Ground-state bootstrap of two coupled Kerr oscillators with one-photon driving

Bosonic modes a and b have, with no cut-off on the number of quanta,
  H = a†²a² + 2b†²b² + 2b†b − 3(b† + b) − (a†b + b†a) + 0.5(a†b† + ab).
Bound its lowest eigenvalue E₀ on both sides.

Bounds, including derived ones, are rounded outwards (lower ones down, upper ones up). Widths and growth factors come from the printed numbers, and keep two significant digits.

Means are taken in a ground state, averaged over complex conjugation, so they are real. The equations of motion are
  [a, H] = 2a†a² + 0.5b† − b
  [b, H] = 4b†b² + 0.5a† − a + 2b − 3
Stationarity, ⟨[O, H]⟩ = 0, gives
  O = a: 2⟨a†a²⟩ − 0.5⟨b⟩ = 0
  O = b: 4⟨b†b²⟩ − 0.5⟨a⟩ + 2⟨b⟩ − 3 = 0
  O = a²: 4⟨a†a³⟩ + 2⟨a²⟩ − 2⟨ab⟩ + ⟨b†a⟩ = 0
  O = a†b: −2⟨a†b†a²⟩ + 4⟨b†²ab⟩ + 0.5⟨a²⟩ − ⟨a†a⟩ + 2⟨b†a⟩ − 0.5⟨b²⟩ + ⟨b†b⟩ − 3⟨a⟩ = 0
  O = ab: 2⟨a†a²b⟩ + 4⟨b†ab²⟩ − ⟨a²⟩ + 0.5⟨a†a⟩ + 2⟨ab⟩ − ⟨b²⟩ + 0.5⟨b†b⟩ − 3⟨a⟩ + 0.5 = 0
No operator lowers the ground energy, so ⟨O†[H, O]⟩ ≥ 0:
  O = a: −2⟨a†²a²⟩ − 0.5⟨ab⟩ + ⟨b†a⟩ ≥ 0
  O = a†: 2⟨a†²a²⟩ + 4⟨a†a⟩ + 0.5⟨ab⟩ − ⟨b†a⟩ ≥ 0
  O = b: −4⟨b†²b²⟩ − 0.5⟨ab⟩ + ⟨b†a⟩ − 2⟨b†b⟩ + 3⟨b⟩ ≥ 0
  O = b†: 4⟨b†²b²⟩ + 0.5⟨ab⟩ − ⟨b†a⟩ + 10⟨b†b⟩ − 3⟨b⟩ + 2 ≥ 0
  O = a†a: −0.5⟨ab⟩ + ⟨b†a⟩ ≥ 0
  O = a†b: 2⟨a†²b†a²b⟩ − 4⟨a†b†²ab²⟩ − 0.5⟨a†a²b⟩ + ⟨a†b†a²⟩ + 2⟨a†b†ab⟩ + 0.5⟨b†ab²⟩ − ⟨b†²ab⟩ − 4⟨b†²b²⟩ + 3⟨a†ab⟩ − ⟨ab⟩ + ⟨b†a⟩ − 2⟨b†b⟩ + 3⟨b⟩ ≥ 0

For a short certificate, H equals −3.95 + v†Gv, where the positive pivots of G's Gaussian elimination show that it is a sum of squares:
  v = (b², b†b, a†a, b, a, b†, a†, 1), G = [1.136, 0, 0, −1.14, 0, 0, 0, 0.506; 0, 0.864, 0, 1.442, −0.291, −0.302, 0.291, −1.52; 0, 0, 1, −0.095, 0.128, 0.095, −0.128, −0.814; −1.14, 1.442, −0.095, 4.057, −0.888, −0.506, 0.386, −3.14; 0, −0.291, 0.128, −0.888, 0.473, 0.114, 0, 0.513; 0, −0.302, 0.095, −0.506, 0.114, 0.119, −0.112, 0.442; 0, 0.291, −0.128, 0.386, 0, −0.112, 0.155, −0.385; 0.506, −1.52, −0.814, −3.14, 0.513, 0.442, −0.385, 3.676], pivots ≈ 1.1, 0.86, 1.0, 0.50, 0.052, 0.0037, 0.0018, 0.026
So E₀ ≥ −3.95.

By themselves, squares O†O with O above degree 2 add nothing, since their leading terms can't cancel. They count in the rows that impose both ⟨O†O⟩ ≥ 0 and ⟨O†[H, O]⟩ ≥ 0. The table has the least and greatest ⟨H⟩ that the constraints allow, for all O up to a degree, from exactly checked semidefinite duals. The width between them is relative to 0.542, the best upper bound's gain over the best coherent state, whose energy is about −3.065.

constraints | free moments | lower | upper | width | seconds
squares only | 37 | −3.6101 | none | — | 0.06
both, degree 2 | 51 | −3.6101 | −3.144 | 0.86 | 0.2
both, degree 3 | 120 | −3.6067919 | −3.60652 | 5.0×10⁻⁴ | 3
both, degree 4 | 228 | −3.606789644 | −3.606789643 | 1.8×10⁻⁹ | 28

A trial state with 30 oscillator states a mode gives E₀ ≤ −3.606789643. With constraints left out at degree 3, each bound's distance from the opposite end of the best interval, [−3.606789644, −3.606789643], grows by the factor in brackets:

restriction | lower | upper
O above degree 2 only annihilates | −3.6083 (×670) | −3.549 (×210)
O above degree 2 has at most one creation operator | −3.606844 (×24) | −3.5999 (×26)
no O above degree 2 mixes modes | −3.60769 (×400) | −3.588 (×70)
⟨O†[H, O]⟩ ≥ 0 only to degree 2, stationarity kept | −3.6067968 (×3.2) | −3.6036 (×12)
⟨O†O⟩ only to degree 2 | −3.60752 (×320) | −3.6002 (×24)

With ⟨H⟩ at most the trial state's energy, the constraints bound other means, beside uncertified values.

mean of | certified at degree 3 | an optimum with squares only
a†a | [0.77578, 0.77582] | 0.78
b†b | [0.72445, 0.72447] | 0.73
a†²a² | [0.08683, 0.08685] | 0.085
a† + a | [1.21414, 1.21420] | 1.21
a†² + a² | [0.11445, 0.11449] | 0.11
a†b + b†a | [1.24834, 1.24837] | 1.25
a†b† + ab | [0.58339, 0.58346] | 0.57
a†b†ab | [0.45223, 0.45227] | 0.46

The best coherent state, rounded to a = 0.6 and b = 0.8, gives E₀ ≤ −3.051. On the Fock states |0, 0⟩, |0, 1⟩, |0, 2⟩, |1, 0⟩, |1, 1⟩,
  H = [0, −3, 0, 0, 0.5; −3, 2, −3√2, −1, 0; 0, −3√2, 8, 0, −√2; 0, −1, 0, 0, −3; 0.5, 0, −√2, −3, 2],
and the vector (0.86, 1, 0.44, 0.75, 0.47) gives E₀ ≤ −3.20. The ratio ⟨a†²a²⟩/⟨a†a⟩² is in [0.1442, 0.1444], so the number distribution is narrower than Poisson's. The covariance of a†a and b†b is negative, in [−0.10983, −0.10974].